Making a bootstrap see the offset charge of a loop of three Josephson junctions

Superconducting islands 1 and 2 and the ground, 0, are joined by the junctions 1–0, 1–2 (flux phase π) and 2–0 (area 2). A junction of the default area, 1, has capacitance C and Josephson energy 0.25, in units of e²/2C. A further capacitance 0.5C joins each of 1–0 and 2–0. H = 4(n − g)ᵀc⁻¹(n − g) + V, where c is the capacitance matrix in units of C, nⱼ = −i ∂/∂φⱼ counts Cooper pairs, with no cut-off, the offset charges are g = (0.1, 0.75), and
  V = −0.25 cos φ₁ − 0.5 cos φ₂ + 0.25 cos(φ₁ − φ₂).
Bound the ground energy E₀.

Bounds, including those on the charging energy, ε and the shift, are rounded outwards (lower ones down, upper ones up). Gaps and percentages come from the printed numbers.

Here c = [2.5, −1; −1, 3.5], so the charging energy at g = 0 is (56n₁² + 32n₁n₂ + 40n₂²)/31. With the offsets it is (2800n₁² + 1600n₁n₂ + 2000n₂² − 1760n₁ − 3160n₂ + 1273)/1550. With uⱼ = exp(iφⱼ), n − g has the same commutators as n, so squares alone can't prove more than the ground energy at g = 0. But charges are integers, which makes each of these products P nonnegative:
  n₁(n₁ − 1), n₂(n₂ − 1), (n₁ + n₂)(n₁ + n₂ − 1), (n₁ − n₂)(n₁ − n₂ + 1)

Subtracting
  0.1n₁(n₁ − 1) + 0.3n₂(n₂ − 1)
leaves the charging energy (2645n₁² + 1600n₁n₂ + 1535n₂² − 1605n₁ − 2695n₂ + 1273)/1550, which is at least 0.0552 for all real n. Its offset can only raise the energy, so E₀ ≥ 0.0552 + min ε, where ε is the local energy of any exp F under (529n₁² + 320n₁n₂ + 307n₂²)/310 + V. Take
  F = 0.11 cos φ₁ + 0.35 cos φ₂ − 0.11 cos(φ₁ − φ₂)
  ∂₁F = −0.11 sin φ₁ + 0.11 sin(φ₁ − φ₂)
  ∂₂F = −0.35 sin φ₂ − 0.11 sin(φ₁ − φ₂)
  ε = (−502520 − 273010 cos φ₁ − 861702 cos φ₂ + 64009 cos 2φ₁ + 123200 cos(φ₁ + φ₂) + 291600 cos(φ₁ − φ₂) + 376075 cos 2φ₂ − 89298 cos(2φ₁ − φ₂) − 113190 cos(φ₁ − 2φ₂) + 62436 cos(2φ₁ − 2φ₂))/6200000
A sum of squares proves ε ≥ −0.19, so E₀ ≥ −0.1348. On the charge states (0, 0), (0, 1), (0, 2), (1, 0), (1, 1),
  H = [1273/1550, −0.25, 0, −0.125, 0; −0.25, 113/1550, −0.25, 0.125, −0.125; 0, −0.25, 2953/1550, 0, 0.125; −0.125, 0.125, 0, 2313/1550, −0.25; 0, −0.125, 0.125, −0.25, 2753/1550],
and the vector (0.28, 1, 0.12, −0.05, 0.05) gives E₀ ≤ −0.0417.

Level L imposes ⟨O†O⟩ ≥ 0 on products of up to L of V's exponentials, or up to L − 1 and one charge, and ⟨O†PO⟩ ≥ 0 on products of up to L − 1. The duals are checked exactly. The gap is the distance to the best upper bound, relative to the shift E₀(g) − E₀(0) ≈ 0.0585.

L | free moments | lower bound without P | with P | gap | seconds
1 | 20 | −0.171 | −0.138 | 1.5 | 0.04
2 | 98 | −0.11118 | −0.05406 | 0.052 | 0.3
3 | 248 | −0.109600 | −0.051086 | 9.7×10⁻⁴ | 8

A trial state with all |nⱼ| ≤ 15 gives E₀ ≤ −0.051029. At g = 0, the last bound without P and a similar trial state put E₀(0) in [−0.109600, −0.109568], so the shift lies in [0.058482, 0.058571]. At level 2 the heaviest term with P is about 0.31 O†PO, with P = n₁(n₁ − 1) and O ≈ 1 + 0.1u₂⁻¹ − 0.1u₁⁻¹, rounded to tenths and without any smaller terms.

kept at level 2 (selected cases) | lower bound | part of the full gain
no P | −0.11118 | 0%
only ⟨P⟩ ≥ 0 | −0.07800 | 58.1%
only single islands' P | −0.05409 | 99.95%
only P = n₁(n₁ − 1) | −0.09558 | 27.3%
only P = n₂(n₂ − 1) | −0.05785 | 93.4%
only P = (n₁ + n₂)(n₁ + n₂ − 1) | −0.09372 | 30.6%
everything | −0.05406 | 100%

The last optimum without P has ⟨n⟩ = g, and its least ⟨P⟩ is ⟨(n₁ − n₂)(n₁ − n₂ + 1)⟩ = −0.15, which no integer charge allows.

As the first offset varies, with the products P shifted to follow it:

g₁ | E₀, from level 2 and a trial state
0 | [−0.0532, −0.0499]
0.2 | [−0.0214, −0.0186]
0.4 | [0.1436, 0.1458]
0.6 | [0.2698, 0.2718]
0.8 | [0.0477, 0.0504]